Young-diagram inequalities for the SU(3) strip of corner-sharing triangles with pendant sites

For each n ∈ ℤ, the sites aₙ, bₙ and cₙ have three states (colours), P swaps two sites, and

H = Σₙ [P(aₙ, bₙ) + P(bₙ, aₙ₊₁) + P(aₙ, aₙ₊₁) + P(bₙ, cₙ)].

Bound the ground-state energy per cell, e, in exact rationals.

Bounds and percentage ranges are rounded outwards (lower ends down, upper ends up), but values after ≈ are rounded to the nearest. The gap and percentages come from the printed bounds.

Averaged over n, let x = ⟨P(aₙ, bₙ) + P(bₙ, aₙ₊₁)⟩/2, y = ⟨P(aₙ, aₙ₊₁)⟩ and z = ⟨P(bₙ, cₙ)⟩, so that e = 2x + y + z. A block here is two groups of sites, with one coupling inside each and one between them. The sum P(A) of all swaps in a group equals Σ(column − row) over the boxes of its Young diagram, which has at most three rows and is written by row lengths. The swaps across are P(A; B) = P(A ∪ B) − P(A) − P(B), and α⊗β → γ gives the diagrams of A, B and A ∪ B. A block's lowest level, averaged over its images under the lattice's symmetries, is a linear inequality on the means, and a linear program combines these.

Single bonds give x ≥ −1, y ≥ −1 and z ≥ −1, so e ≥ −2 − 1 − 1 = −4. Such blocks of three gain nothing in x, y and z alone.

Blocks of four sites:
- P(a₁, b₁, a₃; a₂) is least for [21]⊗[1] → [211], at −2 − 0 = −2, so x + 2y ≥ −2 (the last optimum had −3).
- P(a₁, c₁, a₂; b₁) is least for [21]⊗[1] → [211], at −2 − 0 = −2, so 2x + z ≥ −2 (was −3).
Then e = (1/2)(x + 2y) + (3/4)(2x + z) + (1/4)z ≥ −1 − 3/2 − 1/4 = −11/4 = −2.75. An optimal point is x = −1/2, y = −3/4, z = −1.

Blocks of five sites:
- P(a₁, b₁, b₂, a₃; a₂) is least for [22]⊗[1] → [221], at −2 − 0 = −2, tied with [31]⊗[1] → [311], so x + y ≥ −1 (was −5/4).
Then e = (x + y) + (1/2)(2x + z) + (1/2)z ≥ −1 − 1 − 1/2 = −5/2 = −2.5. An optimal point is x = −1/2, y = −1/2, z = −1. Such blocks of six gain nothing in x, y and z alone.

Bring in the uncoupled p = ⟨P(aₙ, cₙ) + P(cₙ, aₙ₊₁)⟩/2, which must cancel in the end:
- P(a₁, b₁, c₁, a₂) is least in [211], at −1 − 2 + 1 = −2, so 2x + y + z + 2p ≥ −2.
- 2P(a₁, c₁; b₁) − P(a₁, c₁) is least for [11]⊗[1] → [111], at 2(−3 + 1) − (−1) = −3, tied with [2]⊗[1] → [21], so 2x + 2z − p ≥ −3.
Then e = (4/5)(x + y) + (1/5)(2x + y + z + 2p) + (2/5)(2x + 2z − p) ≥ −4/5 − 2/5 − 6/5 = −12/5 = −2.4. An optimal point is x = −3/5, y = −2/5, z = −4/5, p = 1/5.

All two-group blocks of up to six among seven consecutive sites (ordered a₁, b₁, c₁, a₂, …), with 13 unknowns, stay at −12/5. The uncoupled p was picked with hindsight, by trying subsets of the means in this program's certificate.

From above, take products of antisymmetrized blocks. A swap is −1 inside one, and between blocks its mean is the chance of equal colours. Periods of 1, 2, 3 and 4 cells were searched.
- Single sites, repeated every two cells: give colour 1 to a₁, c₁, c₂, colour 2 to b₁, b₂ and colour 3 to a₂. Then x = 0, y = 0 and z = 0, so e ≤ 0.
- Pairs, repeated every four cells: antisymmetrize a₁a₂ in colours {1, 2}, b₁c₁ in colours {1, 3}, b₂c₂ in colours {1, 3}, a₃a₄ in colours {2, 3}, b₃c₃ in colours {1, 2} and b₄c₄ in colours {1, 3}. Then x = 1/4, y = (−2×1 + 2×1/4)/4 = −3/8 and z = −1, so e ≤ −7/8 = −0.875.
- Up to three sites, repeated every cell: antisymmetrize a₁b₁c₁ in a singlet. Then x = (−1 + 1/3)/2 = −1/3, y = 1/3 and z = −1, so e ≤ −4/3 ≈ −1.3333.

Numerically, weighted clusters of 9 sites certify e ≥ −2.100 (1 s for the best cluster tried), and a matrix-product state of bond dimension 32 certifies e ≤ −1.944 (2 s). The gap between the rational bounds −12/5 and −4/3 is 1.07, about 33% of the best upper bound's depth below the infinite-temperature energy of 4/3. By the numerical bounds, the rational lower bound's own error is 28 to 43% of that gap.

The matrix-product state has x = −0.446, y = −0.326, z = −0.727 and p = 0.315 (uncertified). Its excess over −12/5, which includes its own error, is the sum of each inequality's slack times its multiplier:

inequality | slack | multiplier | product
x + y ≥ −1 | 0.228 | 4/5 | 0.182
2x + y + z + 2p ≥ −2 | 0.685 | 1/5 | 0.137
2x + 2z − p ≥ −3 | 0.339 | 2/5 | 0.136

These products, from the rounded means, add up to 0.455.

With coupling J on the z bonds, e = 2x + y + Jz. Keep to coupled pairs. Other blocks then matter too:
- 2P(a₁, a₂; b₁) − P(a₁, a₂) is least for [11]⊗[1] → [111], at 2(−3 + 1) − (−1) = −3, tied with [2]⊗[1] → [21], so 4x − y ≥ −3.

J | optimal x, y, z | e ≥
0 to 1/2 | −4/5, −1/5, −2/5 | −9/5 − (2/5)J
1/2 to 4 | −1/2, −1/2, −1 | −3/2 − J